Is there a complete gap above band 1 of an oblique lattice with plane group p2?

An atom in the infinite continuum has H = −∇² + V with

V = cos y + 0.4 cos(x + y).

The coordinates are the phases bᵢ·r of the cell's reciprocal basis, so ∇² = ∂x² + 0.5∂x∂y + 1.25∂y², with energies in units of ħ²b₁²/2m. Reciprocal vectors G = (h, j) have integer entries, and |G|² = h² + 0.5hj + 1.25j². Bound Δ = min E₂(k) − max E₁(k), over the whole Brillouin zone of the primitive cell. Γ is the point k = 0.

Bounds are rounded outwards (lower ones down, upper ones up), and squared distances are rounded up. Percentages and bounds on Δ come from the printed numbers, unless marked “before rounding” or “by slope”.

Term by term, V ≥ v = −(1×1 + 0.4×1) = −1.4. Treated as separate oscillators (uncertified), the wells give Δ ≈ 0.67.

well at (in units of π) | per primitive cell | V | curvatures κ | quanta √(2κ) | lowest level
(0, 1) | 1 | −1.40 | 0.223, 2.13 | 0.668, 2.06 | −0.04

Symmetry and time reversal leave 1/2 of the zone, a polygon with corners (5/38, −10/19), (−5/38, 10/19), (23/38, −8/19), (15/38, 8/19) and (15/38, −11/19), where |k|² ≤ 35/76. Plane waves up to a cutoff give upper bounds. On the rest H(k) ≥ d(G) = (|G| − |k|max)² − 1.4. If every d exceeds 0.7, subtracting Σ V|G⟩⟨G|V/(d − 0.7) over them (Schur) gives a lower matrix, whose levels below 0.7 are lower bounds at every k. Where a coarse search puts the edges, the two matrices give:

G² up to | waves | least d | E₁ at (1/2, −1/2) | E₂ at (1/2, 0)
4 | 11 | (√4.25 − 0.679)² − 1.4 ≈ 0.5 | ≤ −0.108, no lower bound | ≤ −0.008, no lower bound
7 | 23 | (√8.75 − 0.679)² − 1.4 ≈ 3.8 | [−0.1655, −0.1638] | [−0.02150, −0.02106]
17 | 51 | (√18.25 − 0.679)² − 1.4 ≈ 11.5 | [−0.164782, −0.164776] | [−0.021294, −0.021292]

With 51 waves, the symmetry points and corners show that Δ ≤ −0.021 + 0.165 = 0.144:

k | levels for V = 0 | E₁ | E₂
Γ | 0, 1 (×2) | [−0.365, −0.364] | [0.576, 0.577]
(1/2, 0) | 1/4 (×2) | [−0.204, −0.203] | [−0.022, −0.021]
(0, 1/2) | 5/16 (×2) | [−0.312, −0.311] | [0.530, 0.531]
(1/2, −1/2) | 7/16 (×2) | [−0.165, −0.164] | [0.028, 0.029]
(5/38, −10/19) | 0.33 (×2) | [−0.297, −0.296] | [0.391, 0.392]
(23/38, −8/19) | 0.46 (×3) | [−0.194, −0.193] | [0.068, 0.069]

In between, use that H(k) − |k|² is affine in k. Cut the domain into six cells and freeze the lowest state of each centre. Its energy is at least E₁ and convex in k, so the corners prove E₁ ≤ 0.049:

corners | top Ritz value there
(0, 0), (−5/38, 10/19), (15/38, 8/19) | −0.237, −0.245, −0.124
(5/38, −10/19), (0, 0), (5/19, −1/19) | −0.152, −0.338, −0.278
(5/38, −10/19), (23/38, −8/19), (5/19, −1/19) | −0.203, −0.028, −0.227
(5/38, −10/19), (23/38, −8/19), (15/38, −11/19) | −0.254, −0.027, −0.184
(5/19, −1/19), (0, 0), (15/38, 8/19) | −0.280, −0.333, −0.036
(5/19, −1/19), (23/38, −8/19), (15/38, 8/19) | −0.271, 0.049, 0.010

For E₂, cut the domain afresh, and in each cell add to the lower matrix a large multiple of the projector on the centre's lowest state. That has rank one, so the least eigenvalue μ is still at most E₂. For any point c, μ − |k − c|² is concave in k, so its least value at the corners bounds the whole cell. With rounded entries this gives E₂ ≥ −0.143:

corners | μ there | c | squared distance to c | least difference
(0, 0), (−5/38, 10/19), (15/38, 8/19) | 0.570, 0.378, 0.052 | (15/38, 8/19) | 0.461, 0.264, 0 | 0.052
(5/38, −10/19), (0, 0), (15/38, 8/19) | 0.353, 0.573, 0.060 | (0.29, 0.05) | 0.486, 0.095, 0.203 | −0.143
(5/38, −10/19), (23/38, −8/19), (5/19, −1/19) | 0.391, −0.095, 0.183 | (23/38, −8/19) | 0.264, 0, 0.224 | −0.095
(5/38, −10/19), (23/38, −8/19), (15/38, −11/19) | 0.367, −0.060, 0.067 | (23/38, −8/19) | 0.264, 0, 0.093 | −0.060
(5/19, −1/19), (1/2, 0), (15/38, 8/19) | 0.177, −0.053, 0.068 | (0.48, 0.09) | 0.088, 0.010, 0.131 | −0.063
(5/19, −1/19), (23/38, −8/19), (1/2, 0) | 0.133, −0.037, −0.032 | (0.55, −0.22) | 0.094, 0.049, 0.058 | −0.090

Conversely, E₁ ≥ −0.164782 at (1/2, −1/2) and E₂ ≤ −0.021292 at (1/2, 0), so Δ ≤ 0.143490. The slack is the distance to that, as a share of its size. Now bisect the worst cell repeatedly, each half keeping its parent's bound if that is better. Here the corner values and distances aren't rounded. For comparison, the last column uses only that √(E + 1.4) has slope at most 1 in k, with at least as many cells.

cells | max E₁ ≤ | min E₂ ≥ | Δ ≥ | slack | time | Δ ≥, by slope
3 + 3 | 0.161 | −0.228 | −0.389 | 371% | 18 ms | −2.860
6 + 6 | 0.049 | −0.139 | −0.188 | 231% | 46 ms | −1.957
24 + 24 | −0.142 | −0.041 | 0.101 | 30% | 0.2 s | −0.605
100 + 100 | −0.16467 | −0.02131 | 0.14336 | 0.091% | 0.9 s | −0.112
400 + 100 | −0.164776 | −0.021303 | 0.143473 | 0.012% | 1.9 s | 0.065

So 0.143473 ≤ Δ ≤ 0.143490, and the gap is complete. Before rounding, the cutoff's uncertainty in the two levels behind the upper bound makes up 41% of this interval. Discarding the cells whose bounds rule them out puts the maximum within 0.03 of (1/2, −1/2) and the minimum within 0.023 of (1/2, 0), up to symmetry, so the gap is indirect. The oscillator estimate is about 4.7 times the gap.

The same proof at other depths gives:

V scaled by | max E₁ | min E₂ | Δ
0.25 | [0.367, 0.368] | [0.229, 0.231] | [−0.139, −0.136]
0.5 | [0.215, 0.216] | [0.173, 0.174] | [−0.043, −0.041]
0.75 | [0.033, 0.034] | [0.087, 0.088] | [0.053, 0.055]
1 | [−0.164782, −0.164776] | [−0.021303, −0.021292] | [0.143473, 0.143490]

The gap opens between 0.5 and 0.75 times this depth.